Ground-space overlaps and the gap of a 4-state chain with a matrix-product ground state

On an infinite chain with the states |0⟩, |1⟩, |2⟩, |3⟩, Ω has amplitudes ⋯A(s₁)A(s₂)⋯, where
A(0) = [[0,1], [1,0]]
A(1) = [[0,1], [2,0]]
A(2) = [[0,2], [−1,−1]]
A(3) = [[1,−1], [1,0]]
In H = Σhᵢ, each h projects 2 adjacent sites on the kernel of their density matrix in Ω. Bound the bulk gap Δ.

All bounds are rounded outwards (lower ones down, upper ones up). Percentages come from the printed bounds.

The entries of A(s₁)A(s₂) give the 2-site states that occur in Ω:
(1,1): |00⟩ + 2|01⟩ − |02⟩ + |03⟩ + |10⟩ + 2|11⟩ − |12⟩ + |13⟩ + 2|20⟩ + 4|21⟩ − 2|22⟩ + 2|23⟩ − |30⟩ − 2|31⟩ + |32⟩
(1,2): −|02⟩ − |12⟩ − 2|22⟩ + |30⟩ + |31⟩ + 3|32⟩ − |33⟩
(2,1): |03⟩ + 2|13⟩ − |20⟩ − 2|21⟩ + |22⟩ − 2|23⟩ + |33⟩
(2,2): |00⟩ + |01⟩ + 2|02⟩ − |03⟩ + 2|10⟩ + 2|11⟩ + 4|12⟩ − 2|13⟩ − |20⟩ − |21⟩ − |22⟩ + |23⟩ + |30⟩ + |31⟩ + 2|32⟩ − |33⟩
They span 4 of 16 dimensions. Products of length 1 span all 2×2 matrices and 2 sites have exactly 4 zero-energy states. So on any longer stretch those differ only by their end indices, and Ω is the infinite chain's only one.

Lower bounds. Let εₘ be the least nonzero level of m consecutive terms with open ends. Terms more than 1 apart commute, so their products are ≥ 0, and ‖h‖ ≤ 1. Squaring the block and adding its translates, as Knabe did, then gives Δ ≥ (mεₘ − 1)/(m − 1), which no length below makes positive. A semidefinite program also finds a γ for which H² − γH splits into positive m-term pieces and positive distant products, so Δ ≥ γ.
m | largest matrix | εₘ ≥ | unknowns in the program | γ | seconds
2 | 64 | 0.1346 | 78 | fails (≈ −0.029) | 0.04
3 | 256 | 0.0899 | 1830 | 0.0173 | 3
4 | 1024 | 0.0685 | – | not run | 0.9

The transfer map E(X) = ΣA(s)XA(s)ᵀ is [[1,−1,−1,7], [1,0,0,−2], [1,0,0,−2], [7,1,1,1]] on X₁₁,X₁₂,X₂₁,X₂₂. From x(x − 8)(x² + 6x + 6) = 0 its top eigenvalue is λ = 8, with left eigenvector L = diag(1, 1) and right R = [[60,−7], [−7,58]]. The next in modulus is −4.73, so the correlation length is 1.90.

Inner products of n-site ground states are entries of Eⁿ:
E²: [[48,6,6,18], [−13,−3,−3,5], [−13,−3,−3,5], [16,−6,−6,46]]
E³: [[186,−30,−30,330], [16,18,18,−74], [16,18,18,−74], [326,30,30,182]]
E⁴: [[2436,144,144,1752], [−466,−90,−90,−34], [−466,−90,−90,−34], [1660,−144,−144,2344]]
E⁵: [[14988,−684,−684,18228], [−884,432,432,−2936], [−884,432,432,−2936], [17780,684,684,14540]]
They fix δ = ‖G_XY G_YZ − G_XYZ‖, where G projects on the zero-energy states of adjacent stretches X, Y, Z. Following Fannes, Nachtergaele and Werner, cover the chain by blocks XY of m terms, s = |X| = |Z| sites apart. Each is at least εₘ(1 − G), and those projectors add up to an operator with gap at least 1 − 2δ. Averaging over the s placements gives Δ ≥ (s/m)εₘ(1 − 2δ):
2+1+2 sites: δ ≤ 0.895, no bound
2+2+2 sites: δ ≤ 0.571, no bound
3+2+3 sites: δ ≤ 0.594, no bound
Longer blocks need no diagonalization, as H_XYZ ≥ (H_XY + H_YZ)/2 has at least (1 − δ)/2 times the gap of its parts. On 2+3+2 sites δ ≤ 0.328, so ε₆ ≥ 0.0230. Then 4+3+4 sites have δ ≤ 0.36, so Δ ≥ (4/6)·0.0230·0.28 ≥ 0.00429.
Nachtergaele's martingale method instead sorts an excitation by the leftmost site Z at which it leaves the ground space. If YZ has n sites and m terms, X is infinite and δ√n < 1, then Δ ≥ εₘ(1 − δ√n)²/m:
∞+2+1 sites: δ ≤ 0.536, δ√3 ≤ 0.929, Δ ≥ 0.1346·0.071²/2 ≥ 0.000339
∞+3+1 sites: δ ≤ 0.304, δ√4 ≤ 0.608, Δ ≥ 0.0899·0.392²/3 ≥ 0.00460
∞+4+1 sites: δ ≤ 0.185, δ√5 ≤ 0.414, Δ ≥ 0.0685·0.586²/4 ≥ 0.00588

One site has density matrix [[118,178,63,−5], [178,298,10,55], [63,10,336,−183], [−5,55,−183,192]]/944. A single mode Σₓe^(ikx)(Oₓ − ⟨O⟩)Ω is orthogonal to Ω, so Δ is at most its energy f/S, where f and S are the Fourier sums over all x of ⟨O₀†HOₓ⟩ and of the connected Cₓ = ⟨O₀†Oₓ⟩. Cₓ and S come from unrounded values. The 9 best distinct bounds from the |s⟩⟨t|, with k the best multiple of π/2 or π/3 for each O:
O | ⟨O⟩ | C₀, C₁, C₂ | f | k | S | Δ ≤
|1⟩⟨1| | 149/472 | 0.216, −0.0372, 0.0275 | 0.2564 − 0.004972 cos k | π | 0.4301 | 0.608
|1⟩⟨2| | 5/472 | 0.356, −0.0515, 0.0279 | 0.4225 − 0.008589 cos k | π | 0.5947 | 0.725
|1⟩⟨3| | 55/944 | 0.200, −0.0374, 0.0165 | 0.2163 − 0.01154 cos k | π | 0.3552 | 0.642
|2⟩⟨0| | 63/944 | 0.121, −0.0320, 0.0180 | 0.1135 − 0.006113 cos k | π | 0.2731 | 0.438
|2⟩⟨1| | 5/472 | 0.316, −0.0515, 0.0279 | 0.3263 − 0.004710 cos k | π | 0.5544 | 0.598
|2⟩⟨2| | 21/59 | 798/3481, −0.0541, 0.0195 | 0.2245 − 0.008799 cos k | π | 547/1298 | 0.554
|3⟩⟨0| | −5/944 | 0.125, −0.0175, 0.00734 | 0.1466 − 0.007480 cos k | π | 0.1958 | 0.787
|3⟩⟨1| | 55/944 | 0.312, −0.0374, 0.0165 | 0.3782 − 0.01380 cos k | π | 0.4675 | 0.839
|3⟩⟨3| | 12/59 | 564/3481, −0.0162, −0.00942 | 0.1615 − 0.009876 cos k | 2π/3 | 0.2033 | 0.819
Optimizing a plane wave of one tensor that replaces the A's on 1, 2, 3, 4 sites (12, 48, 192, 768 parameters, 3 s) gives Δ ≤ 0.0263, 0.0252, 0.0251, 0.0250 at k = π.

So 0.0173 ≤ Δ ≤ 0.0250, a width of 31% of the upper bound. Overlapping blocks reach 17% of the upper bound, and the martingale method 24%.